Smearing bounds for a quantum plasma of two species

Point charges Z fill space on a rigid background of charge density −3/(4πr_s³), with Coulomb forces, in Hartree units. We bound the ground-state energy per particle, ε, at r_s = 0.04, 0.3, 1.5 and 10.

Species | Fixed share | Z | Mass | Statistics
A | 0.9 | 4 | 1 | Bose
B | 0.1 | 5 | 4 | Fermi, four flavours

Bounds are rounded outwards (lower ones down, upper ones up) unless marked ≈, and each species' trial energy is rounded up. Gaps come from the printed numbers.

Following Lieb and Narnhofer, smear each charge over a radius R, with a share Q(y) of it within yR. By Newton's theorem that lowers the repulsion, and with the self-energies Z²α/R added the electrostatic energy is positive. Here α = (1 + ∫₀¹Q²/y² dy)/2. The background costs ZβR²/(2r_s³) more, with β = ∫₀¹y² dQ. The best R = r_s∛(Zα/β) bounds the potential energy by −cZ^(5/3)/r_s, where c = (3/2)∛(α²β).

(a) The density ∝ (1 − y²)³/y has Q = 4y² − 6y⁴ + 4y⁶ − y⁸, so Q²/y² = 16y² − 48y⁴ + 68y⁶ − 56y⁸ + 28y¹⁰ − 8y¹² + y¹⁴. Then 2α = 1 + 16/3 − 48/5 + 68/7 − 56/9 + 28/11 − 8/13 + 1/15 = 100096/45045, and β = 2 − 4 + 3 − 4/5 = 1/5. So ∛(α/β) = 1.771 and c ≤ 0.9411.

(b) The density ∝ (1 + y) has Q = (4/7)y³ + (3/7)y⁴, so Q²/y² = (16/49)y⁴ + (24/49)y⁵ + (9/49)y⁶. Then 2α = 1 + 16/245 + 4/49 + 9/343 = 2012/1715, and β = 12/35 + 2/7 = 22/35. So ∛(α/β) = 0.9772 and c ≤ 0.9004.

(c) The density ∝ y²(1 + 5y)(1 − y⁵) has Q = (33/79)y⁵ + (275/158)y⁶ − (33/158)y¹⁰ − (75/79)y¹¹, so Q²/y² = (1089/6241)y⁸ + (9075/6241)y⁹ + (75625/24964)y¹⁰ − (1089/6241)y¹³ − (18975/12482)y¹⁴ − (20625/6241)y¹⁵ + (1089/24964)y¹⁸ + (2475/6241)y¹⁹ + (5625/6241)y²⁰. Then 2α = 1 + 121/6241 + 1815/12482 + 6875/24964 − 1089/87374 − 1265/12482 − 20625/99856 + 1089/474316 + 495/24964 + 1875/43687 = 15736215/13280848, and β = 165/553 + 825/632 − 55/316 − 825/1027 = 36025/57512. So ∛(α/β) = 0.9816 and c ≤ 0.9054.

The uniform ball has α = β = 3/5 and c = 9/10, the best of these. Here ⟨Z^(5/3)⟩ = 0.9 × 10.07937 + 0.1 × 14.62009 = 10.53344, which one radius for all would raise to ∛(⟨Z²⟩²⟨Z⟩) = ∛(16.9² × 4.1) = 10.54029. Ideal Fermi seas bound the kinetic energy by (0.1 × 0.01463548)/r_s² ≈ 0.001463548/r_s². From above, fermions take the best of a Fermi sea, a polarized one and a polarized determinant of Gaussians on a bcc lattice while bosons take a Bogoliubov state or a bcc crystal of Gaussians. The species are either mixed but independent, or apart in neutral domains, and the table has each one's energy per particle.

r_s | 0.04 | 0.3 | 1.5 | 10
ε ≥, uniform balls of one radius | −236.3 | −31.61 | −6.324 | −0.9487
ε ≥, (a) | −247.0 | −33.03 | −6.609 | −0.9913
ε ≥, (b) | −236.2 | −31.60 | −6.323 | −0.9485
ε ≥, (c) | −237.6 | −31.78 | −6.358 | −0.9537
ε ≥, uniform balls with R ∝ ∛Z | −236.1 | −31.59 | −6.320 | −0.9480
A mixed | −71.3 (Bogoliubov) | −12.04 (crystal) | −4.233 (crystal) | −0.7757 (crystal)
B mixed | −89.4 (crystal) | −18.07 (crystal) | −4.011 (crystal) | −0.6303 (crystal)
ε ≤, mixed | −73.1 | −12.64 | −4.210 | −0.7611
A apart | −74.2 (Bogoliubov) | −12.22 (crystal) | −4.384 (crystal) | −0.8081 (crystal)
B apart | −117.2 (polarized) | −33.42 (crystal) | −7.819 (crystal) | −1.2566 (crystal)
ε ≤, apart | −78.5 | −14.34 | −4.727 | −0.8529
best gap/(0.9⟨Z^(5/3)⟩/r_s) | 66% | 55% | 25% | 10%